Order of two Bloch levels at M in a tetragonal lattice with space group P4mm

A particle in the infinite continuum has H = −∇² + V, with

V = 0.1 C₁ − 0.05 C₂ − 0.05 C₃
C₁ = cos z
C₂ = sin 2z
C₃ = cos x sin z + cos y sin z

The coordinates are the phases bᵢ·r of the cell's reciprocal basis, so ∇² = ∂x² + ∂y² + 0.25∂z², with energies in units of ħ²b₁²/2m. Reciprocal vectors G = (h, j, l) have integer entries, and |G|² = h² + j² + 0.25l².

At Bloch vector k = (1/2, 1/2, 0), sector A is even under (x, y, z) → (−x, y, z), and odd under (x, −y, z). Sector B is even under (−y, −x, z), and odd under (−x, y, z). Bound their lowest levels, E_A and E_B, and Δ = E_B − E_A.

Bounds are rounded outwards (lower ones down, upper ones up). Percentages and bounds on Δ come from the printed numbers.

Term by term V ≥ −(0.1×1 + 0.05×1 + 0.05×2) = −0.25, and subdividing the cell proves V ≥ v = −0.192.

Sector A has symmetrized waves of kinetic energy 0.5, 0.75, 0.75, …, of which ten are needed.

function | kinetic energy t | mean square
f₁ = cos(x/2) sin(y/2) | 0.5 | 1/4
f₂ = cos(x/2) sin(y/2) sin z | 0.75 | 1/8
f₃ = cos(x/2) sin(y/2) cos z | 0.75 | 1/8
f₄ = cos(x/2) sin(y/2) sin 2z | 1.5 | 1/8
f₅ = cos(x/2) sin(y/2) cos 2z | 1.5 | 1/8
f₆ = cos(3x/2) sin(y/2) sin z | 2.75 | 1/8
f₇ = cos(x/2) sin(3y/2) sin z | 2.75 | 1/8
f₈ = cos(x/2) sin(y/2) sin 3z | 2.75 | 1/8
f₉ = cos(3x/2) sin(y/2) sin 2z | 3.5 | 1/8
f₁₀ = cos(x/2) sin(3y/2) sin 2z | 3.5 | 1/8

C₁f₁ = f₃
C₂f₁ = f₄
C₃f₁ = (1/2) f₆ + (1/2) f₇
Vf₁ = 0.1 f₃ − 0.05 f₄ − 0.025 f₆ − 0.025 f₇
C₁f₃ = (1/2) f₁ + (1/2) f₅
C₂f₃ = (1/2) f₂ + (1/2) f₈
C₃f₃ = (1/4) f₉ + (1/4) f₁₀
Vf₃ = 0.05 f₁ − 0.025 f₂ + 0.05 f₅ − 0.025 f₈ − 0.0125 f₉ − 0.0125 f₁₀

So f₁ has energy θ = 0.5, and squared couplings (after normalization) w₃ = 0.1²/2 = 0.005, w₄ = 0.05²/2 = 0.00125, w₆ = 0.025²/2 = 0.0003125 and w₇ = 0.025²/2 = 0.0003125. Orthogonal to f₁ and f₃, H ≥ t + v ≥ 0.75 − 0.192 = 0.558. So E = 0.4789 is a lower bound if the Schur complement of H − E on f₁ and f₃ is nonnegative. Each other function lowers that by at most the product of its couplings over t + v − E, which leaves 1/4 × [[a, b], [b, c]], with
a = 0.0211 − 0.00125/0.8291 − 0.000625/2.0791 ≥ 0.01929
c = 0.13555 − 0.0003125/0.0791 − 0.00125/0.8291 − 0.0003125/2.0791 − (1/6400)/2.8291 ≥ 0.12988
b = 0.05
As a > 0 and ac ≥ b², E_A ≥ 0.4789. From above, f₁ + u f₃ has energy (0.5 + 0.1 u + 0.375 u²)/(1 + 0.5 u²), and u = −0.37 gives E_A ≤ 0.4814.

Sector B starts at t = 0.5, 0.75, 0.75, …, of which eight are needed.

function | t | mean square
g₁ = sin(x/2) sin(y/2) | 0.5 | 1/4
g₂ = sin(x/2) sin(y/2) cos z | 0.75 | 1/8
g₃ = sin(x/2) sin(y/2) sin z | 0.75 | 1/8
g₄ = sin(x/2) sin(y/2) cos 2z | 1.5 | 1/8
g₅ = sin(x/2) sin(y/2) sin 2z | 1.5 | 1/8
g₆ = sin(3x/2) sin(y/2) sin z + sin(x/2) sin(3y/2) sin z | 2.75 | 1/4
g₇ = sin(x/2) sin(y/2) sin 3z | 2.75 | 1/8
g₈ = sin(3x/2) sin(y/2) sin 2z + sin(x/2) sin(3y/2) sin 2z | 3.5 | 1/4

C₁g₁ = g₂
C₂g₁ = g₅
C₃g₁ = −g₃ + (1/2) g₆
Vg₁ = 0.1 g₂ + 0.05 g₃ − 0.05 g₅ − 0.025 g₆
C₁g₂ = (1/2) g₁ + (1/2) g₄
C₂g₂ = (1/2) g₃ + (1/2) g₇
C₃g₂ = −(1/2) g₅ + (1/4) g₈
Vg₂ = 0.05 g₁ − 0.025 g₃ + 0.05 g₄ + 0.025 g₅ − 0.025 g₇ − 0.0125 g₈

Here θ = 0.5, and w₂ = 0.1²/2 = 0.005, w₃ = 0.05²/2 = 0.00125, w₅ = 0.05²/2 = 0.00125 and w₆ = 0.025² = 0.000625. Keeping g₁ and g₂, with E = 0.4616 below 0.75 − 0.192:
a = 0.0384 − 0.00125/0.0964 − 0.00125/0.8464 − 0.000625/2.0964 ≥ 0.02365
c = 0.1442 − 0.0003125/0.0964 − 0.0015625/0.8464 − 0.0003125/2.0964 − (1/6400)/2.8464 ≥ 0.1389
|b| = |0.05 + 0.000625/0.0964 + 0.000625/0.8464| ≤ 0.05723
As a > 0 and ac ≥ b², E_B ≥ 0.4616. From above, g₁ + u g₂ has energy (0.5 + 0.1 u + 0.375 u²)/(1 + 0.5 u²), and u = −0.37 gives E_B ≤ 0.4814.

So far −0.0198 ≤ Δ ≤ 0.0025, which leaves the order open. Now let P project on a sector's n functions of least kinetic energy, listed above or not. Ritz's upper bound ignores the rest. Schur's lower bound keeps the couplings to them, but lowers V to −0.192 among them. Aronszajn's lowers W = V + 0.192 ≥ 0 to WP(PWP)⁻¹PW, and also bounds the second level, which Temple's inequality needs.

sector | n | Ritz (upper) | Schur | Aronszajn | Temple | (upper − best lower)/splitting | time
A | 1 | 0.500 | 0.451 | 0.458 | 0.381 | 619% | 3 ms
A | 3 | 0.4813 | 0.4792 | 0.4792 | 0.4729 | 31% | 3 ms
A | 7 | 0.47984 | 0.47952 | 0.47952 | 0.47719 | 4.7% | 4 ms
A | 17 | 0.47954556 | 0.47954503 | 0.47954503 | 0.47953720 | 0.0078% | 4 ms
A | 42 | 0.47954506 | 0.47954505 | 0.47954505 | 0.47954498 | 0.00015% | 7 ms
B | 1 | 0.500 | 0.443 | 0.453 | 0.359 | 693% | 4 ms
B | 3 | 0.4754 | 0.4722 | 0.4723 | 0.4640 | 46% | 3 ms
B | 10 | 0.472778 | 0.472764 | 0.472764 | 0.472634 | 0.21% | 4 ms
B | 24 | 0.47276517 | 0.47276516 | 0.47276516 | 0.47276502 | 0.00015% | 5 ms

Hence −0.00677990 ≤ Δ ≤ −0.00677988, and B is lower. Among all the levels at this k (uncertified), E_A is shared by bands 3 and 4 and E_B is band 1.

First-order perturbation theory gives Δ = 0, missing the splitting. Second order gives 0.5 − 0.005/0.25 − 0.00125/1 − 0.000625/2.25 ≈ 0.47847 for A, which is provably too low, by about 16% of |Δ|. For B it gives 0.5 − 0.00625/0.25 − 0.00125/1 − 0.000625/2.25 ≈ 0.47347, which is provably too high, by about 10% of |Δ|.

Against E_B ≈ 0.472765160 (from a more precise calculation), at n = 10 the Ritz value, 0.472777710, is 0.000012550 too high and the Schur bound, 0.472764375, is 0.000000785 too low. The omitted part of the state has mean kinetic energy 3.6 and mean potential −0.01 (uncertified), where the bound assumes −0.192. Giving every omitted function the least of their kinetic energies, 3.5, makes the Schur bound 0.472764032, which multiplies its error by 1.4. Using the floor −0.25 instead makes the Schur bound 0.472764101, which multiplies its error by 1.3.